The order of the low levels of BeH₃⁵⁺ (line, R = 1.25 bohr)

Two electrons move in the continuum around fixed nuclei: H(1), Be, H(2) and H(3) lie on a line in that order, with spacing R, where R = 1.25. In atomic units Ĥ = h₁ + h₂ + 1/r₁₂, with h = −∇²/2 − 1/r_H(1) − 4/r_Be − 1/r_H(2) − 1/r_H(3). Energies omit the nuclear repulsion, 1/1.25 + 2·4/1.25 + 1/2.5 + 4/2.5 + 1/3.75 ≈ 9.467. The point group is C∞v, of whose rotations about the z axis only multiples of 45° are used to sort the states. Levels are numbered 1¹Σ⁺, 2¹Σ⁺, … in each sector. How much of their order can be proved?

Bounds are rounded outwards (lower ones down, upper ones up). Gaps come from the printed numbers.

The states of h below −1.17 are counted by the eigenvalues above 1 of its Birman–Schwinger kernel. Expanding that in 2024 Sturmians, with a bound on the rest, shows that eigenvalue number 31 is at most 0.983, so there are only 30: 10×σ + 6×π + 3×δ + φ. Gaussian orbitals |i⟩ approximate those, and 6×σ + 3×π + δ more allow for correlation. Bounds on their residuals prove h ≥ Σ eᵢ|i⟩⟨i| − 1.17(1 − P), where P projects on all 44. These are the main ones used below, with their radius about the centre of charge, their mean inverse distance from each kind of centre (which shows where they sit) and their e:

orbital | √⟨r²⟩ | ⟨1/r_H(1)⟩ | ⟨1/r_Be⟩ | ⟨1/r_H(2)⟩ | ⟨1/r_H(3)⟩ | e
1σ | 0.559 | 0.80 | 4.00 | 0.80 | 0.40 | −10.008
2σ | 1.17 | 0.66 | 1.01 | 1.41 | 0.62 | −4.433
3σ | 1.57 | 1.23 | 1.10 | 0.62 | 0.38 | −3.927
1π | 1.24 | 0.65 | 1.10 | 0.69 | 0.39 | −3.696
4σ | 1.9 | 0.43 | 0.71 | 0.81 | 1.05 | −2.885
5σ | 2.1 | 0.69 | 0.62 | 0.72 | 0.53 | −2.445
2π | 2.0 | 0.52 | 0.61 | 0.66 | 0.50 | −2.377
1δ | 2.1 | 0.46 | 0.58 | 0.50 | 0.35 | −2.097
3π | 2.6 | 0.47 | 0.58 | 0.43 | 0.32 | −1.986
6σ | 2.8 | 0.63 | 0.61 | 0.38 | 0.28 | −1.981

Without repulsion a configuration has its bare energy, the sum of its e. A state with an electron outside P is only known to lie above −10.008 − 1.17 = −11.178, a ceiling on every bound from these orbitals. Bazley's projection restores part of the repulsion: by Cauchy–Schwarz, 1/r₁₂ is at least the operator that is (Q r₁₂ Q)⁻¹ on a set Q of configurations and 0 elsewhere, so that replacement lowers every level. Here Q holds all 1936 products, and the true Ĥ in the same space gives upper bounds (65 s). Each gap is relative to the level's distance below the one-electron ion at −10.002.

level | leading configuration (uncertified) | its bare energy | lower | upper | gap
1¹Σ⁺ | (1σ)² 98% | −10.008 − 10.008 = −20.016 | −17.864 | −17.650 | 2.8%
1³Σ⁺ | 1σ 2σ 96% | −10.008 − 4.433 = −14.441 | −13.602 | −13.584 | 0.50%
2¹Σ⁺ | 1σ 2σ 94% | −10.008 − 4.433 = −14.441 | −13.524 | −13.489 | 1.0%
2³Σ⁺ | 1σ 3σ 96% | −10.008 − 3.927 = −13.935 | −13.129 | −13.110 | 0.61%
3¹Σ⁺ | 1σ 3σ 93% | −10.008 − 3.927 = −13.935 | −13.011 | −12.957 | 1.8%
1³Π | 1σ 1π 97% | −10.008 − 3.696 = −13.704 | −12.792 | −12.772 | 0.72%
1¹Π | 1σ 1π 94% | −10.008 − 3.696 = −13.704 | −12.707 | −12.670 | 1.4%
3³Σ⁺ | 1σ 4σ 94% | −10.008 − 2.885 = −12.893 | −12.317 | −12.297 | 0.87%
4¹Σ⁺ | 1σ 4σ 90% | −10.008 − 2.885 = −12.893 | −12.265 | −12.221 | 2.0%
4³Σ⁺ | 1σ 5σ 93% | −10.008 − 2.445 = −12.453 | −11.886 | −11.868 | 0.96%
5¹Σ⁺ | 1σ 5σ 93% | −10.008 − 2.445 = −12.453 | −11.877 | −11.857 | 1.1%
2³Π | 1σ 2π 95% | −10.008 − 2.377 = −12.385 | −11.828 | −11.812 | 0.88%
2¹Π | 1σ 2π 95% | −10.008 − 2.377 = −12.385 | −11.822 | −11.802 | 1.1%
1³Δ | 1σ 1δ 95% | −10.008 − 2.097 = −12.105 | −11.575 | −11.558 | 1.1%
1¹Δ | 1σ 1δ 95% | −10.008 − 2.097 = −12.105 | −11.574 | −11.556 | 1.2%
5³Σ⁺ | 1σ 6σ 91% | −10.008 − 1.981 = −11.989 | −11.510 | −11.486 | 1.6%
3³Π | 1σ 3π 91% | −10.008 − 1.986 = −11.994 | −11.493 | −11.474 | 1.3%

The same calculation puts every other level at −11.471 or above, so exactly 5·1 + 3·2 + 5·3 + 4·6 = 50 states lie lower, counting each level's spin and spatial degeneracy. The proved order is 1¹Σ⁺ < 1³Σ⁺ < 2¹Σ⁺ < 2³Σ⁺ < 3¹Σ⁺ < 1³Π < 1¹Π < 3³Σ⁺ < 4¹Σ⁺ < {4³Σ⁺, 5¹Σ⁺} < {2³Π, 2¹Π} < {1³Δ, 1¹Δ} < {5³Σ⁺, 3³Π}, with overlapping enclosures in braces.

Separate Temple–Lehmann bounds with correlated Gaussians narrow 1¹Σ⁺ to [−17.6625213, −17.6624803], 1³Σ⁺ to [−13.587469, −13.586595] and 1³Π to [−12.775668, −12.774951].

Where one configuration makes up at least half of both a triplet and a singlet of the same symmetry, the best of these enclosures test Hund's rule. The means are those of the pure configuration in each spin:

configuration | levels | ⟨r₁₂⟩ | ⟨1/r₁₂⟩ | singlet − triplet | lower level
1σ 2σ | 1³Σ⁺, 2¹Σ⁺ | 1.31, 1.25 | 0.902, 1.04 | [0.062595, 0.098469] | triplet
1σ 3σ | 2³Σ⁺, 3¹Σ⁺ | 1.39, 1.35 | 0.841, 1.04 | [0.099, 0.172] | triplet
1σ 1π | 1³Π, 1¹Π | 1.22, 1.14 | 0.981, 1.15 | [0.067951, 0.105668] | triplet
1σ 4σ | 3³Σ⁺, 4¹Σ⁺ | 2.03, 2.02 | 0.612, 0.688 | [0.032, 0.096] | triplet
1σ 5σ | 4³Σ⁺, 5¹Σ⁺ | 2.04, 2.03 | 0.604, 0.628 | [−0.009, 0.029] | undecided
1σ 2π | 2³Π, 2¹Π | 1.95, 1.95 | 0.598, 0.611 | [−0.010, 0.026] | undecided
1σ 1δ | 1³Δ, 1¹Δ | 2.01, 2.01 | 0.577, 0.583 | [−0.016, 0.019] | undecided